Moment hierarchy for the spin-1 Heisenberg model on a six-coordinated tetragonal net, J = (1, 1)

Spins 1 sit on an infinite six-coordinated tetragonal net. Its 3D cell has eight sites (A1 to A8), and A2(0,1,0) is A2 shifted by (0,1,0) cells. Each cell's 24 bonds form two symmetry classes:
class 1, J₁ = 1: A1–A2, A1–A2(0,1,0), A1–A3, A1–A3(1,0,0), A2–A5, A2–A5(1,0,0), A3–A5, A3–A5(0,1,0), A4–A6, A4–A6(0,−1,0), A4–A7, A4–A7(1,0,0), A6–A8, A6–A8(1,0,0), A7–A8, A7–A8(0,−1,0) (making sheets)
class 2, J₂ = 1: A1–A4, A1–A4(0,1,1), A2–A7(1,0,0), A2–A7(0,0,1), A3–A6(−1,0,0), A3–A6(0,0,1), A5–A8, A5–A8(0,−1,1) (making chains)
H = Σ J Sᵢ·Sⱼ counts each bond once, with ħ = 1. Bound the ground-state energy per site, e.

Bounds and proved ranges are rounded outwards (lower ends down, upper ends up), and a tiny safety margin can shift even round values. Gaps and percentages come from the printed numbers.

Let c₁, c₂ be the means of ⟨S·S⟩ over each class. Then e = 2c₁ + c₂. Squares give a first bound. Their four-spin terms cancel by S×S = iS, and an unbonded pair is given its extreme S·S.
Let S be A1's spin, and L₁ the sum over A2, A2(0,1,0), A3, A3(1,0,0) and L₂ the sum over A4, A4(0,1,1). For U = −7S − L₁ − L₂ + iS×(L₁ + L₂) and V = 7 + S·(L₁ + L₂),
  0 ≤ U†·U + V² = 147 + 39S·L₁ + 39S·L₂ + 3L₁² + 6L₁·L₂ + 3L₂².
On average S·L₁ = 4c₁, S·L₂ = 2c₂, L₁² ≤ 20, L₁·L₂ ≤ 8 and L₂² ≤ 6, so 156c₁ + 78c₂ ≥ −273.
Multiplying by 1/78 gives e ≥ −3.5000.

Any state bounds e from above. These repeat a unit along the given cell vectors, perhaps with commuting or disjoint gates on top, so that interval arithmetic can evaluate them on the infinite lattice.
optimized unit | repeated by | e ≤
eight unentangled spins | (1,0,0) (0,1,0) (0,0,1) | −3 + 10⁻⁶
eight spins with 24 commuting gates exp(−iθSᶻSᶻ), one a bond, in local axes | (1,0,0) (0,1,0) (0,0,1) | −3.2601
one 8-site cluster | (1,0,0) (0,1,0) (0,0,1) | −3.1405
one 8-site cluster joined by two 3-site and one 2-site gate | (1,0,0) (0,1,0) (0,0,1) | −3.1989

The matrix ⟨P†Q⟩ over any list of operators is positive semidefinite in every state. A ground state averaged over symmetries keeps its energy, so entries can be equated under translations and 16 point operations, and many vanish or coincide by spin symmetries and time reversal. Optimizing over the remaining entries, or moments, is a semidefinite program, whose dual certificate is verified in interval arithmetic. The list is centred on A1, with 1 included, and reach is the sum of an operator's sites' distances from the centre, in bonds. For example, with A1, A2, A4 as sites 0 to 2, the matrix's real part, summed over components, includes
P \ Q | S₀ | S₁ | S₂ | iS₀×S₁ | iS₀×S₂
S₀ | 2 | c₁ | c₂ | −c₁ | −c₂
S₁ | c₁ | 2 | ⟨S₁·S₂⟩ | c₁ | 0
S₂ | c₂ | ⟨S₁·S₂⟩ | 2 | 0 | c₂
iS₀×S₁ | −c₁ | c₁ | 0 | 4 − c₁ − ⟨(S₀·S₁)²⟩ | 2⟨S₁·S₂⟩ − Re⟨(S₀·S₁)(S₀·S₂)⟩
iS₀×S₂ | −c₂ | 0 | c₂ | 2⟨S₁·S₂⟩ − Re⟨(S₀·S₁)(S₀·S₂)⟩ | 4 − c₂ − ⟨(S₀·S₂)²⟩

rung | operators added (how many) | moments | e ≥ | relative gap to −3.2601 | uncertified c₁, c₂ | seconds
1 | Sᵢ to reach 1 (7) | 11 | −6.0001 | 84% | −2.00, −2.00 | <0.1
2 | Sᵢ to reach 2 (29) | 67 | −6.0001 | 84% | −2.00, −2.00 | <0.1
3 | Sᵢ·Sⱼ on bonds to reach 3 (36) | 244 | −6.0001 | 84% | −2.00, −2.00 | <0.1
4 | Sᵢ×Sⱼ on bonds to reach 1 (6) | 244 | −3.5344 | 8.4% | −1.18, −1.18 | <0.1
5 | rank-2 SᵢSⱼ on bonds to reach 1 (6) | 244 | −3.5344 | 8.4% | −1.18, −1.18 | <0.1
6 | products of spins two steps apart to reach 2 (111) | 1227 | −3.3921 | 4.0% | −1.13, −1.13 | 0.8
7 | three-spin products to reach 2 (60) | 1374 | −3.3838 | 3.8% | −1.13, −1.13 | 1
8 | Sᵢ to reach 3 (85); Sᵢ×Sⱼ on bonds to reach 3 (36); rank-2 SᵢSⱼ on bonds to reach 3 (36) | 3023 | −3.3394 | 2.4% | −1.11, −1.11 | 7
Rank 2 is the symmetric traceless part of the tensor product, and pairs two steps apart get all three products. Three-spin products live on connected triples, as Sᵢ(Sⱼ·Sₖ) and Sᵢ·(Sⱼ×Sₖ). The levels of a six-arm star require 4c₁ + 2c₂ ≥ −7, but rungs 1, 2, 3, 4 and 5 have −12.00, −12.00, −12.00, −7.08 and −7.08. Rung 6 has −6.78.

Starting from rung 7's −3.3838, each group of operators is either dropped or extended by one shell, and the extensions' gains were used to choose rung 8:
operators | e ≥ if dropped | next reach (how many) | moments | e ≥ if extended
Sᵢ | −3.5222 | 3 (85) | 2535 | −3.3480
Sᵢ·Sⱼ on bonds | −3.3962 | 5 (138) | 3095 | −3.3836
Sᵢ×Sⱼ on bonds | −3.4355 | 3 (36) | 2273 | −3.3504
rank-2 SᵢSⱼ on bonds | −3.3838 | 3 (36) | 2273 | −3.3838
products of spins two steps apart | −3.4993 | not run | – | –
three-spin products | −3.3921 | not run | – | –
Dropping Sᵢ costs most, 0.1384 or 112% of that rung's gap. Of the extensions that were run, that of Sᵢ gains most, 0.0358 or 29% of that rung's gap. Adding Sᵢ×Sⱼ on bonds gained 2.4657 at first, but only 0.0517 of that is lost by dropping them now.

Rung 8 raises the −3.5000 worked out above to −3.3394, with a separate certificate that isn't printed. So −3.3394 ≤ e ≤ −3.2601, which is 0.2601 to 0.3394 below the unentangled state's −3. Quantum Monte Carlo on 1152 sites at temperature 1/20 gives an uncertified −3.2931 ± 0.0007, 58% of the way from the lower bound to the upper. Minimizing and maximizing a mean under rung 7 and e ≤ −3.2601 bounds it too.
symmetry-averaged mean | rung 8, uncertified | best trial state | proved range
c₁ | −1.115 | −1.087 | −1.195 to −0.982
c₂ | −1.110 | −1.087 | −1.295 to −0.871
S·S on A1–A6 (2 steps) | 0.939 | not run | ≥ 0.682
S·S on A1–A5 (2 steps) | 0.939 | not run | ≥ 0.686
S·S on A1–A8 (3 steps) | −0.931 | not run | −1.300 to −0.359
S·S on A1–A4(0,1,0) (3 steps) | −0.928 | not run | −1.388 to −0.223
S·S on A1–A7(0,1,0) (4 steps) | 0.935 | not run | not run

At other values of J₂, rung 7 and a state with commuting gates, its repeating unit and angles chosen afresh for each row, give these bounds, beside the rung's uncertified means:
J₂ | e ≥ | e ≤ | relative gap | c₁ | c₂ | S·S on A1–A6
0.25 | −2.6071 | −2.4922 | 4.6% | −1.19 | −0.90 | 0.86
0.5 | −2.8474 | −2.7360 | 4.1% | −1.17 | −1.01 | 0.92
0.75 | −3.1085 | −2.9928 | 3.9% | −1.15 | −1.08 | 0.94
1.25 | −3.6701 | −3.5356 | 3.8% | −1.11 | −1.16 | 0.95
1.5 | −3.9652 | −3.8177 | 3.9% | −1.09 | −1.20 | 0.94
2 | −4.5754 | −4.3970 | 4.1% | −1.05 | −1.24 | 0.93